Sums of squares for a spin-½ chain with XZ, ZX and X terms

Each site n ∈ ℤ has a spin ½, with Pauli matrices Xₙ, Yₙ, Zₙ, and

H = Σₙ [−XₙZₙ₊₁ − ZₙXₙ₊₁ − 0.75 Xₙ].

Bound the ground-state energy per site, e, by writing H as a constant plus squares.

Bounds are rounded outwards (lower ones down, upper ones up), but values after ≈ are rounded to the nearest. Gaps come from the printed numbers.

Term by term, e ≥ −2.75. Anticommuting terms do better, with a term shared among its translates where that helps: (−X₁Z₂ − 0.75X₂)² = 1.5625 and (−0.5Z₁X₂ − 0.5Z₂X₃)² = 0.5, so e ≥ −1.25 − √0.5 ≥ −1.958.

A square A†A has a nonnegative mean, and a Pauli string's lies in [−1, 1]. Write ≃ for equality once summed over translates.
A = 8 − X₂ − 4X₁Z₂ + 4iX₂Y₃ − 7X₂Z₃ − 2iX₃Y₄ has A†A = 150 − 16X₂ − 56X₃ + 14Z₃ − 64X₁Z₂ − 112X₂Z₃ + 32X₁Y₂Y₃ − 28X₂Y₃Y₄ ≃ 150 − 72X₁ + 14Z₁ − 176X₁Z₂ + 4X₁Y₂Y₃.
B = 3X₂ + X₁Z₂ + 5iX₂Y₃ − 12X₂Z₃ + 5Y₂Y₃ + 6X₂X₄ has B†B = 240 + 50Z₂ − 120X₃ − 72Z₃ + 36X₄ − 120Z₂X₃ − 144Z₃X₄ − 10X₁Y₂Y₃ ≃ 240 − 84X₁ − 22Z₁ − 264Z₁X₂ − 10X₁Y₂Y₃.
The summand of H is then ≃ (1/176) A†A + (1/264) B†B − 155/88 − (1/44) X₁ + (1/264) Z₁ + (1/66) X₁Y₂Y₃, so e ≥ −155/88 − 1/44 − 1/264 − 1/66 = −119/66 ≈ −1.8030.

Matrix-product states of bond dimension χ give e ≤ −1.7165 (χ = 2) and −1.71786 (χ = 4 to 32). From its unrounded means, the best has ⟨A†A⟩ = 3.59 and ⟨B†B⟩ = 8.74. With their weights these contribute 0.0204 + 0.0331 = 0.0535 to its excess of about 0.0852 over −119/66, and the leftover strings the rest. The best product state found has −1.56136, which puts the correlation energy at about 0.15650. Gaps to −1.71786 below are fractions of that.

A semidefinite program finds the best squares built from all strings, of limited length, in a window of sites, with leftover terms of H bounded by their size:

most factors | most sites spanned | window | strings | e ≥ | gap | time
1 | 1 | 4 | 13 | −2.107 | 249% | 0.01 s
1 | 1 | 12 | 37 | −2.105 | 247% | 0.02 s
2 | 2 | 4 | 40 | −1.736 | 12% | 0.02 s
2 | 2 | 10 | 112 | −1.71861 | 0.48% | 0.4 s
2 | 3 | 6 | 100 | −1.7200 | 1.4% | 0.2 s
3 | 3 | 4 | 112 | −1.736 | 12% | 0.1 s
3 | 3 | 6 | 208 | −1.7199 | 1.3% | 2 s
2 | 3 | 10 | 184 | −1.71810 | 0.15% | 2 s

So −1.71810 ≤ e ≤ −1.71786. The lower bound comes from the row (2, 3, 10), by a separate certificate that is not printed. The row (2, 2, 10) falls from −1.71861 to −1.7243 when the squares may not use Yₙ anywhere, −1.7211 without ZₙZₙ₊₁, −1.7209 without Zₙ, −1.7202 without XₙXₙ₊₁, −1.7196 without Xₙ, −1.71887 without the identity, −1.71882 without XₙZₙ₊₁ and −1.71882 without ZₙXₙ₊₁. Other strings, which it uses no more than these, were not tested.

uncertified mean | best row's optimum | trial state
XₙZₙ₊₁ | 0.601 | 0.601
ZₙXₙ₊₁ | 0.601 | 0.601
Xₙ | 0.688 | 0.689
Zₙ | 0.568 | 0.569
XₙYₙ₊₁Yₙ₊₂ | 0.231 | 0.232